The lowest band of a two-dimensional electron in a reversing magnetic field

H = −∂²/∂x² + (−i∂/∂y − A(x))² + V(x) acts in the continuum plane. The field B = A′ is 2 for x < 0, −1 for 0 < x < 1.5 and 1 for x > 1.5, and A(0) = 0. V is 0.5 for 0 < x < 1.5, and otherwise 0. Enclose E, the bottom of the spectrum.

Bounds are rounded outwards (lower ones down, upper ones up), and the least values of G and the parabolas' minima are rounded down. Gaps come from the printed numbers.

Here A = 2x, −x and x − 3 in turn. For ψ = e^(iky)f(x), the potential for f is (A − k)² + V, with lowest level E(k). The commutator of the two velocities gives H ≥ B + V ≥ −0.5. Keeping some kinetic energy, H ≥ −0.6975∂²/∂x² + 0.55B + V, a potential with steps 1.1, −0.05 and 0.55 whose spectrum starts above 0.450.

From above, take f = 27 + 12x − 4x² on −1.5 < x < 4.5, and 0 elsewhere.
x | ∫f² | ∫f′² | ∫Af² | ∫A²f²
−1.5 to 0 | 4293/10 | 504 | −7047/20 | 31347/70
0 to 1.5 | 16443/10 | 72 | −53703/40 | 388557/280
1.5 to 4.5 | 10368/5 | 576 | −5832/5 | 52488/35
The best k is ⟨A⟩ ≈ −0.6899, with energy 0.2778 + 0.8042 − 0.4760 + 0.1982 (the last from V), so E ≤ 0.805.

At k = −0.8, for any continuous F, expanding ∫(f′ + Ff)² ≥ 0 bounds E(k) by the least of G = F′ − F² + (A + 0.8)² + V.
x | F | G | least
below −0.5 | −0.06 + 1.4x | 2.0364 + 3.368x + 2.04x² | 0.646
−0.5 to −0.25 | −0.18 + 1.16x | 1.7676 + 3.6176x + 2.6544x² | 0.622
−0.25 to 0 | −0.28 + 0.76x | 1.3216 + 3.6256x + 3.4224x² | 0.629
0 to 0.25 | −0.28 − 0.08x | 0.9816 − 1.6448x + 0.9936x² | 0.632
0.25 to 0.5 | −0.33 + 0.12x | 1.1511 − 1.5208x + 0.9856x² | 0.637
0.5 to 0.75 | −0.37 + 0.2x | 1.2031 − 1.452x + 0.96x² | 0.654
0.75 to 1 | −0.37 + 0.2x | 1.2031 − 1.452x + 0.96x² | 0.654
1 to 1.25 | −0.29 + 0.12x | 1.1759 − 1.5304x + 0.9856x² | 0.631
1.25 to 1.5 | −0.09 − 0.04x | 1.0919 − 1.6072x + 0.9984x² | 0.642
1.5 to 1.75 | −0.81 + 0.44x | 4.6239 − 3.6872x + 0.8064x² | 0.640
1.75 to 2 | −1.09 + 0.6x | 4.2519 − 3.092x + 0.64x² | 0.627
2 to 2.25 | −1.33 + 0.72x | 3.7911 − 2.4848x + 0.4816x² | 0.638
2.25 to 2.5 | −1.51 + 0.8x | 3.3599 − 1.984x + 0.36x² | 0.649
2.5 to 2.75 | −1.51 + 0.8x | 3.3599 − 1.984x + 0.36x² | 0.626
2.75 to 3 | −1.51 + 0.8x | 3.3599 − 1.984x + 0.36x² | 0.626
3 to 3.25 | −1.51 + 0.8x | 3.3599 − 1.984x + 0.36x² | 0.647
3.25 to 3.5 | −1.25 + 0.72x | 3.9975 − 2.6x + 0.4816x² | 0.634
above 3.5 | −2.23 + x | 0.8671 + 0.06x | 1.077
So E(−0.8) ≥ 0.622, against an uncertified estimate of 0.727.

Outside −5.5 ≤ k ≤ 4, |A − k| ≥ 4 for 0 ≤ x ≤ 1.5. Any zero of A − k then has 2.5 magnetic lengths of uniform field on each side. Cut out with Neumann ends, that oscillator starts above 0.98|B|, and the potential is higher everywhere else, so E(k) ≥ 0.98. In between, E(k) − k² is a minimum of functions linear in k, so it's concave and lies above its chords. Fine step potentials bound E(k) at each node:
k | E(k) ≥ | parabola below E back to the last node (rounded) | its minimum
−5.5 | 1.999 | – | –
−4.2 | 1.999 | k² + 9.7000k + 25.0990 | 1.576 at −4.85
−3 | 1.995 | k² + 7.1967k + 14.5850 | 1.636 at −3.60
−1.7 | 1.358 | k² + 4.2100k + 5.6250 | 1.193 at −2.11
−1 | 0.763 | k² + 1.8500k + 1.6130 | 0.763 at −1
−0.8 | 0.727 | k² + 1.6200k + 1.3830 | 0.726 at −0.81
−0.6 | 0.744 | k² + 1.4850k + 1.2750 | 0.723 at −0.74
−0.1 | 0.910 | k² + 1.0320k + 1.0032 | 0.736 at −0.52
0.4 | 0.989 | k² − 0.1420k + 0.8858 | 0.880 at 0.07
1 | 0.999 | k² − 1.3833k + 1.3823 | 0.903 at 0.69
1.7 | 0.999 | k² − 2.7000k + 2.6990 | 0.876 at 1.35
2.5 | 0.999 | k² − 4.2000k + 5.2490 | 0.839 at 2.10
3.2 | 0.999 | k² − 5.7000k + 8.9990 | 0.876 at 2.85
4 | 0.999 | k² − 7.2000k + 13.7990 | 0.839 at 3.60
The weakest stretch, −0.8 to −0.6, gives E ≥ 0.723.

Finite elements at k = −0.769 give E ≤ 0.726703. Adding nodes where the bound is weakest, with each E(k) bounded to five places:
nodes | weakest k | lower | gap/max abs(B) | seconds
2 | −0.70 | −22 | 11 | 0.9
4 | −3.11 | −3.7 | 2.2 | 1
7 | −1.69 | 0.28 | 0.22 | 2
11 | −0.63 | 0.627 | 0.050 | 4
16 | −0.76 | 0.726604 | 5.0e-5 | 5
With 16 nodes, the parabolas stay above the unrounded upper bound outside [−0.8, −0.74], so any minimizing k lies there.

At k = −0.769, ⟨x⟩ ≈ 1.49, ⟨(A − k)²⟩ ≈ 0.274 and E″ ≈ 1.3, and the regions hold 0.09649, 0.37776 and 0.52575 of the state (uncertified). The band dips at least 0.273 below the bulk Landau level 1.